Single positivity conditions for spinless fermions on a graph of seven sites and nine bonds

The c are fermion operators, and n = c†c. There are N particles. Enclose the lowest eigenvalue E₀ of
  (a) H = 4n₁n₂ + 4n₂n₃ + 3n₂n₄ + 3n₂n₅ + 3n₃n₅ + 3n₄n₅ + 4n₄n₆ + 4n₄n₇ + 3n₅n₇ − (c†₁c₂ + c†₂c₃ + c†₂c₄ − c†₂c₅ + c†₃c₅ − c†₄c₅ + c†₄c₆ + c†₄c₇ + c†₅c₇ + h.c.); N = 2
  (b) H = 8n₁n₂ + 8n₂n₃ + 8n₂n₄ + 8n₂n₅ + 8n₃n₅ + 8n₄n₅ + 8n₄n₆ + 8n₄n₇ + 8n₅n₇ − (c†₁c₂ + c†₂c₃ + c†₂c₄ + c†₂c₅ + c†₃c₅ + c†₄c₅ + c†₄c₆ + c†₄c₇ + c†₅c₇ + h.c.); N = 4

Bounds are rounded outwards (lower ones down, upper ones up). Percentages come from the rounded numbers as printed.

(a) H is unchanged by complex conjugation and the site permutation (1 6)(2 4)(3 7). Average the ground state over the group that these generate, and write ≃ between operators that then have equal means. Then H ≃ −4c†₁c₂ − 4c†₂c₃ − 2c†₂c₄ + 4c†₂c₅ − 4c†₃c₅ + 8n₁n₂ + 8n₂n₃ + 3n₂n₄ + 6n₂n₅ + 6n₃n₅. The aim is to write this as a constant plus positive multiples of operators P with ⟨P⟩ ≥ 0. Below, |A|² is A†A. The standard conditions D, Q and G are A†A for A made of cc, c†c† and c†c, while T1 and T2 are A†A + AA† for ccc and c†cc.

With inequalities on single sites and bonds, the operators are
  P₁ = 2 − Σn ≃ 2 − 2n₁ − 2n₂ − 2n₃ − n₅ (mean 0)
  P₂ = n₁n₂ (D)
  P₃ = |3n₁(1 − n₂) − c†₁c₂|² = 9n₁ + n₂ − 10n₁n₂ − (3c†₁c₂ + h.c.) ≃ 9n₁ + n₂ − 6c†₁c₂ − 10n₁n₂
  P₄ = |5n₁(1 − n₂) − c†₁c₂|² = 25n₁ + n₂ − 26n₁n₂ − (5c†₁c₂ + h.c.) ≃ 25n₁ + n₂ − 10c†₁c₂ − 26n₁n₂
  P₅ = n₂n₃ (D)
  P₆ = |n₂(1 − n₃) − c†₂c₃|² = n₂ + n₃ − 2n₂n₃ − (c†₂c₃ + h.c.) ≃ n₂ + n₃ − 2c†₂c₃ − 2n₂n₃
  P₇ = |n₂(1 − n₃) − 2c†₂c₃|² = n₂ + 4n₃ − 5n₂n₃ − (2c†₂c₃ + h.c.) ≃ n₂ + 4n₃ − 4c†₂c₃ − 5n₂n₃
  P₈ = n₂n₄ (D)
  P₉ = |n₂(1 − n₄) − c†₂c₄|² = n₂ + n₄ − 2n₂n₄ − (c†₂c₄ + h.c.) ≃ 2n₂ − 2c†₂c₄ − 2n₂n₄
  P₁₀ = n₂n₅ (D)
  P₁₁ = |n₂(1 − n₅) + c†₂c₅|² = n₂ + n₅ − 2n₂n₅ + (c†₂c₅ + h.c.) ≃ n₂ + n₅ + 2c†₂c₅ − 2n₂n₅
  P₁₂ = n₃n₅ (D)
  P₁₃ = |n₃(1 − n₅) − c†₃c₅|² = n₃ + n₅ − 2n₃n₅ − (c†₃c₅ + h.c.) ≃ n₃ + n₅ − 2c†₃c₅ − 2n₃n₅
  P₁₄ = |2n₃(1 − n₅) − c†₃c₅|² = 4n₃ + n₅ − 5n₃n₅ − (2c†₃c₅ + h.c.) ≃ 4n₃ + n₅ − 4c†₃c₅ − 5n₃n₅
Then 31H ≃ 98P₁ + 464P₂ + 19P₃ + P₄ + 382P₅ + 42P₆ + 10P₇ + 155P₈ + 31P₉ + 310P₁₀ + 62P₁₁ + 336P₁₂ + 10P₁₃ + 26P₁₄ − 196, so E₀ ≥ −196/31 ≥ −6.3226.

Allowing triangles too, the new operators are
  P₁₅ = |n₁(1 − n₂) − c†₁c₂|² = n₁ + n₂ − 2n₁n₂ − (c†₁c₂ + h.c.) ≃ n₁ + n₂ − 2c†₁c₂ − 2n₁n₂
  P₁₆ = |c₂ − c₃ + c₅|² = n₂ + n₃ + n₅ − (c†₂c₃ − c†₂c₅ + c†₃c₅ + h.c.) ≃ n₂ + n₃ + n₅ − 2c†₂c₃ + 2c†₂c₅ − 2c†₃c₅
  P₁₇ = |c₂ − c₄ + c₅|² = n₂ + n₄ + n₅ − (c†₂c₄ − c†₂c₅ + c†₄c₅ + h.c.) ≃ 2n₂ + n₅ − 2c†₂c₄
  P₁₈ = n₂n₄n₅ + (1 − n₂)(1 − n₄)(1 − n₅) = 1 − n₂ − n₄ − n₅ + n₂n₄ + n₂n₅ + n₄n₅ ≃ 1 − 2n₂ − n₅ + n₂n₄ + 2n₂n₅ (T1)
Then H ≃ P₁ + 12P₂ + 8P₅ + P₈ + 2P₁₀ + 6P₁₂ + 2P₁₅ + 2P₁₆ + P₁₇ + 2P₁₈ − 4, so E₀ ≥ −4.

For an upper bound, fill the orthogonal orbitals (4, 4, 4, 1, 0, 0, 0) and (0, 0, −1, 4, 0, 4, 4). Then γᵢⱼ = ⟨c†ᵢcⱼ⟩ is the sum of vᵢvⱼ/|v|² over the orbitals v, so γ₁₁ = γ₂₂ = γ₆₆ = γ₇₇ = γ₁₂ = γ₂₃ = γ₄₆ = γ₄₇ = 16/49, γ₃₃ = γ₄₄ = 17/49, γ₅₅ = γ₂₅ = γ₃₅ = γ₄₅ = γ₅₇ = 0, γ₂₄ = 4/49. By Wick's theorem, ⟨nᵢnⱼ⟩ = γᵢᵢγⱼⱼ − γᵢⱼ², so ⟨n₁n₂⟩ = ⟨n₂n₅⟩ = ⟨n₃n₅⟩ = ⟨n₄n₅⟩ = ⟨n₅n₇⟩ = 0, ⟨n₂n₃⟩ = ⟨n₄n₆⟩ = ⟨n₄n₇⟩ = 16/2401, ⟨n₂n₄⟩ = 256/2401. This gives −8·(16/49) − 2·(4/49) = −136/49 from the hopping and 12·(16/2401) + 3·(256/2401) = 960/2401 from the interaction. So ⟨H⟩ = −5704/2401 ≤ −2.3756.

Hence −4 ≤ E₀ ≤ −2.3756, a gap of 59% of the energy that the trial state gains by hopping (2.776). Numerically (uncertified) E₀ ≈ −2.5314, so the lower bound has 90% of the slack.

(b) Average as before. Then H ≃ −4c†₁c₂ − 4c†₂c₃ − 2c†₂c₄ − 4c†₂c₅ − 4c†₃c₅ + 16n₁n₂ + 16n₂n₃ + 8n₂n₄ + 16n₂n₅ + 16n₃n₅.

With inequalities on single sites and bonds, the operators are
  P₁ = Σn − 4 ≃ −4 + 2n₁ + 2n₂ + 2n₃ + n₅ (mean 0)
  P₂ = (1 − n₁)(1 − n₂) = 1 − n₁ − n₂ + n₁n₂ (Q)
  P₃ = |n₁(1 − n₂) − 2c†₁c₂|² = n₁ + 4n₂ − 5n₁n₂ − (2c†₁c₂ + h.c.) ≃ n₁ + 4n₂ − 4c†₁c₂ − 5n₁n₂
  P₄ = n₂n₃ (D)
  P₅ = (1 − n₂)(1 − n₃) = 1 − n₂ − n₃ + n₂n₃ (Q)
  P₆ = |n₂(1 − n₃) − c†₂c₃|² = n₂ + n₃ − 2n₂n₃ − (c†₂c₃ + h.c.) ≃ n₂ + n₃ − 2c†₂c₃ − 2n₂n₃
  P₇ = |2n₂(1 − n₃) − c†₂c₃|² = 4n₂ + n₃ − 5n₂n₃ − (2c†₂c₃ + h.c.) ≃ 4n₂ + n₃ − 4c†₂c₃ − 5n₂n₃
  P₈ = n₂n₄ (D)
  P₉ = |n₂(1 − n₄) − c†₂c₄|² = n₂ + n₄ − 2n₂n₄ − (c†₂c₄ + h.c.) ≃ 2n₂ − 2c†₂c₄ − 2n₂n₄
  P₁₀ = n₂n₅ (D)
  P₁₁ = |n₂(1 − n₅) − c†₂c₅|² = n₂ + n₅ − 2n₂n₅ − (c†₂c₅ + h.c.) ≃ n₂ + n₅ − 2c†₂c₅ − 2n₂n₅
  P₁₂ = n₃n₅ (D)
  P₁₃ = (1 − n₃)(1 − n₅) = 1 − n₃ − n₅ + n₃n₅ (Q)
  P₁₄ = |n₃(1 − n₅) − c†₃c₅|² = n₃ + n₅ − 2n₃n₅ − (c†₃c₅ + h.c.) ≃ n₃ + n₅ − 2c†₃c₅ − 2n₃n₅
Then 3H ≃ 30P₁ + 63P₂ + 3P₃ + 32P₄ + 29P₅ + 4P₆ + P₇ + 30P₈ + 3P₉ + 60P₁₀ + 6P₁₁ + 18P₁₂ + 42P₁₃ + 6P₁₄ − 14, so E₀ ≥ −14/3 ≥ −4.6667.

Allowing triangles too, the new operators are
  P₁₅ = n₁n₂ (D)
  P₁₆ = |n₁(1 − n₂) − 5c†₁c₂|² = n₁ + 25n₂ − 26n₁n₂ − (5c†₁c₂ + h.c.) ≃ n₁ + 25n₂ − 10c†₁c₂ − 26n₁n₂
  P₁₇ = |5n₂(1 − n₃) − c†₂c₃|² = 25n₂ + n₃ − 26n₂n₃ − (5c†₂c₃ + h.c.) ≃ 25n₂ + n₃ − 10c†₂c₃ − 26n₂n₃
  P₁₈ = |2n₂(1 − n₅) − c†₂c₅|² = 4n₂ + n₅ − 5n₂n₅ − (2c†₂c₅ + h.c.) ≃ 4n₂ + n₅ − 4c†₂c₅ − 5n₂n₅
  P₁₉ = |n₃(1 − n₅) − 5c†₃c₅|² = n₃ + 25n₅ − 26n₃n₅ − (5c†₃c₅ + h.c.) ≃ n₃ + 25n₅ − 10c†₃c₅ − 26n₃n₅
  P₂₀ = n₂n₃n₅ + (1 − n₂)(1 − n₃)(1 − n₅) = 1 − n₂ − n₃ − n₅ + n₂n₃ + n₂n₅ + n₃n₅ (T1)
  P₂₁ = (1 − n₅)n₂n₄ + n₅(1 − n₂)(1 − n₄) = n₅ + n₂n₄ − n₂n₅ − n₄n₅ ≃ n₅ + n₂n₄ − 2n₂n₅ (T2)
Then 5H ≃ 64P₁ + 130P₂ + 10P₄ + 40P₈ + 5P₉ + 6P₁₁ + 10P₁₃ + 2P₁₅ + 2P₁₆ + 2P₁₇ + 2P₁₈ + 2P₁₉ + 122P₂₀ + 10P₂₁ − 6, so E₀ ≥ −6/5 = −1.2.

For an upper bound, take the product (unnormalized; a ket lists its sites' occupations, and its own creation operators stand in the order of those sites):
  |1⟩ on site 1
  |100011⟩ − |011010⟩ + |011001⟩ − |010110⟩ + 7|010011⟩ + |000111⟩ on sites 2, 3, 4, 5, 6 and 7, with ⟨c†₂c₃⟩ = ⟨c†₃c₅⟩ = ⟨c†₄c₆⟩ = ⟨c†₄c₇⟩ = ⟨c†₅c₇⟩ = 7/54, ⟨c†₂c₄⟩ = ⟨n₂n₃⟩ = ⟨n₂n₄⟩ = ⟨n₂n₅⟩ = ⟨n₄n₅⟩ = 0, ⟨c†₂c₅⟩ = ⟨c†₄c₅⟩ = ⟨n₂⟩ = ⟨n₃n₅⟩ = ⟨n₄n₆⟩ = ⟨n₄n₇⟩ = ⟨n₅n₇⟩ = 1/54
The blocks are created one after another. Between two of them, hopping has mean 0, and densities are independent. This gives −10·(7/54) − 4·(1/54) = −37/27 from the hopping and 8·(1/54) + 32·(1/54) = 20/27 from the interaction. So ⟨H⟩ = −17/27 ≤ −0.6296.

Hence −1.2 ≤ E₀ ≤ −0.6296, a gap of 42% of the energy that the trial state gains by hopping (1.370). Numerically E₀ ≈ −0.7837, so the lower bound has 73% of the slack.